Smearing bounds for a quantum plasma of two species

Point charges Z fill space on a rigid background of charge density −3/(4πr_s³), with Coulomb forces, in Hartree units. We bound the ground-state energy per particle, ε, at r_s = 0.08, 0.3, 1 and 10.

Species | Fixed share | Z | Mass | Statistics
A | 0.5 | 1 | 1 | Bose
B | 0.5 | 5 | 3 | Fermi, four flavours

Bounds are rounded outwards (lower ones down, upper ones up) unless marked ≈, and each species' trial energy is rounded up. Gaps come from the printed numbers.

Following Lieb and Narnhofer, smear each charge over a radius R, with a share Q(y) of it within yR. By Newton's theorem that lowers the repulsion, and with the self-energies Z²α/R added the electrostatic energy is positive. Here α = (1 + ∫₀¹Q²/y² dy)/2. The background costs ZβR²/(2r_s³) more, with β = ∫₀¹y² dQ. The best R = r_s∛(Zα/β) bounds the potential energy by −cZ^(5/3)/r_s, where c = (3/2)∛(α²β).

(a) The density ∝ y³(1 + y²)(1 − y²)² has Q = (20/3)y⁶ − 5y⁸ − 4y¹⁰ + (10/3)y¹², so Q²/y² = (400/9)y¹⁰ − (200/3)y¹² − (85/3)y¹⁴ + (760/9)y¹⁶ − (52/3)y¹⁸ − (80/3)y²⁰ + (100/9)y²². Then 2α = 1 + 400/99 − 200/39 − 17/9 + 760/153 − 52/57 − 80/63 + 100/207 = 86444032/66927861, and β = 5 − 4 − 10/3 + 20/7 = 11/21. So ∛(α/β) = 1.072 and c ≤ 0.9035.

(b) The density ∝ y²(1 + y)(1 − y) has Q = (7/2)y⁵ − (5/2)y⁷, so Q²/y² = (49/4)y⁸ − (35/2)y¹⁰ + (25/4)y¹². Then 2α = 1 + 49/36 − 35/22 + 25/52 = 1610/1287, and β = 5/2 − 35/18 = 5/9. So ∛(α/β) = 1.040 and c ≤ 0.9019.

(c) The density ∝ (1 + 4y²)(1 − y) has Q = (20/13)y³ − (15/13)y⁴ + (48/13)y⁵ − (40/13)y⁶, so Q²/y² = (400/169)y⁴ − (600/169)y⁵ + (165/13)y⁶ − (3040/169)y⁷ + (3504/169)y⁸ − (3840/169)y⁹ + (1600/169)y¹⁰. Then 2α = 1 + 80/169 − 100/169 + 165/91 − 380/169 + 1168/507 − 384/169 + 1600/1859 = 52256/39039, and β = 12/13 − 10/13 + 240/91 − 30/13 = 44/91. So ∛(α/β) = 1.114 and c ≤ 0.9009.

The uniform ball has α = β = 3/5 and c = 9/10, the best of these. Here ⟨Z^(5/3)⟩ = 0.5 + 0.5 × 14.620 = 7.8100, which one radius for all would raise to ∛(⟨Z²⟩²⟨Z⟩) = ∛(13² × 3) = 7.9739. Ideal Fermi seas bound the kinetic energy by (0.5 × 0.070270)/r_s² ≈ 0.035135/r_s². From above, fermions take the best of a Fermi sea, a polarized one and a polarized determinant of Gaussians on a bcc lattice while bosons take a Bogoliubov state or a bcc crystal of Gaussians. The species are either mixed but independent, or apart in neutral domains, and the table has each one's energy per particle.

r_s | 0.08 | 0.3 | 1 | 10
ε ≥, uniform balls of one radius | −84.22 | −23.54 | −7.142 | −0.7173
ε ≥, (a) | −82.72 | −23.14 | −7.022 | −0.7053
ε ≥, (b) | −82.56 | −23.09 | −7.009 | −0.7041
ε ≥, (c) | −82.47 | −23.07 | −7.001 | −0.7033
ε ≥, uniform balls with R ∝ ∛Z | −82.38 | −23.04 | −6.994 | −0.7026
A mixed | −1.50 (Bogoliubov) | −0.49 (Bogoliubov) | −0.171 (Bogoliubov) | −0.0299 (crystal)
B mixed | −76.60 (crystal) | −30.32 (crystal) | −10.558 (crystal) | −1.1766 (crystal)
ε ≤, mixed | −39.05 | −15.40 | −5.364 | −0.6032
A apart | −2.43 (Bogoliubov) | −0.82 (Bogoliubov) | −0.293 (Bogoliubov) | −0.0426 (crystal)
B apart | −78.87 (crystal) | −31.86 (crystal) | −11.161 (crystal) | −1.2484 (crystal)
ε ≤, apart | −40.65 | −16.34 | −5.727 | −0.6455
best gap/(0.9⟨Z^(5/3)⟩/r_s) | 47% | 29% | 18% | 8.1%